A Landau-level droplet of six bosons at L = 13 with contact repulsion: bounds from smaller clusters

Six bosons in the plane are restricted to one Landau level, with orbitals of angular momentum 0, 1, 2, … and total angular momentum L = 13, which leaves 71 states. A pair of relative angular momentum m (even) has the energy V_m = 1 at m = 0 and 0 beyond. Bound the least interaction energy E.

Bounds are rounded outwards (lower ones down, upper ones up), the certificate's constant down, and the first term of each S(x) up. Gaps come from the printed numbers.

The energy is Σ V_m n_m, where n_m ≥ 0 is the mean number of pairs with that m, so conditions on the n_m bound it from below. The m of the 15 pairs sum to 6/2 times the part of L that isn't in the centre of mass, so Σ m n_m ≤ 6·13/2 = 39, a mean m ≤ 13/5. That allows n₂ = 15, so it gives only E ≥ 0.

The guiding-centre structure factor at wave number √x is a mean square. Averaged over directions, that says S(x) = 3 exp(x/2) + Σ n_m L_m(x) ≥ 0, with Laguerre's L_m. With the first term rounded up, that optimum has S(1.5) ≈ 6.36 + 15·(−0.875) ≈ −6.8. Imposing it at 19 points up to x = 5 gives 1.55, at n₀ ≈ 1.55, n₂ ≈ 10.52, n₆ ≈ 2.74 and n₈ ≈ 0.195 (rounded afterwards). The rounded certificate is V_m ≥ 0.5218 − 0.0925 m + 0.415 L_m(1.2) + 0.0625 L_m(1.5) for m = 0, 2, …, 12, so E ≥ 15·0.5218 − 0.0925·39 − 0.415·5.47 − 0.0625·6.36 ≥ 1.55.

Clusters give another bound. Let e_k(M) be the least energy of k particles with angular momentum M. Any k of the six have the same energy per pair as the whole, and a mean internal M ≤ 13(k − 1)/5, so the lower convex hull of e_k over all M ≤ 13 bounds that energy. Only M near the mean are listed, but the hull also takes in the others, bounded by diagonalization or by the hull for k − 1.
k = 3, mean M ≤ 26/5: for M = 1 to 10, e₃ ≥ 3, 1.5, 0.75, 0.75, 0.75, 0, 0, 0, 0, 0. The one internal state at M = 3 has (3 V₀ + 9 V₂)/4. The hull rests on M = 3 and 6, so E ≥ (15/3)·[(4/15)·0.75 + (11/15)·0] ≥ 1.00.
k = 4, mean M ≤ 39/5: for M = 3 to 12, e₄ ≥ 3, 2, 1.9999, 1.3818, 1.3749, 0.6635, 0.6635, 0.6635, 0.6635, 0. The hull rests on M = 4 and 8, so E ≥ (15/6)·[(1/20)·2 + (19/20)·0.6635] ≥ 1.82.
k = 5, mean M ≤ 52/5: for M = 6 to 13, e₅ ≥ 3.7499, 3.547, 2.3764, 2.2579, 1.8005, 1.8005, 1.2296, 1.2296. The hull rests on M = 10 and 12, so E ≥ (15/10)·[(4/5)·1.8005 + (1/5)·1.2296] ≥ 2.52.

From above, the best single configuration, in the orbitals 1⁵ 8¹ (exponents are occupations), has n₀, n₂, …, n₁₂ ≈ 5.18, 6.95, 0.27, 1.64, 0.96, 0, 0 and, from all its unrounded n_m, E ≤ 5.18. Diagonalization gives 3.13, 7.95, 1.99, 1.64, 0.28, 0.001, 0.0004 and E ≤ 3.13, with one unit of L in the centre of mass.
bound | largest matrix | E ≥ | gap/3.13 | time
pairs | 1 | 0.00 | 100% | –
pairs and S(x) | 1 | 1.55 | 50% | 1 ms
k = 3 | 14 | 1.00 | 68% | 10 ms
k = 4 | 34 | 1.82 | 42% | 9 ms
k = 5 | 57 | 2.52 | 19% | 10 ms

For L = 10 to 15, the best of these methods, rerun at each L, put E in [3.56, 3.88], [3.21, 3.84], [2.87, 3.13], [2.52, 3.13], [2.18, 2.70], [1.84, 2.15]. So it falls strictly on reaching L = 12 and 15, where the lowest state can't be a centre-of-mass excitation.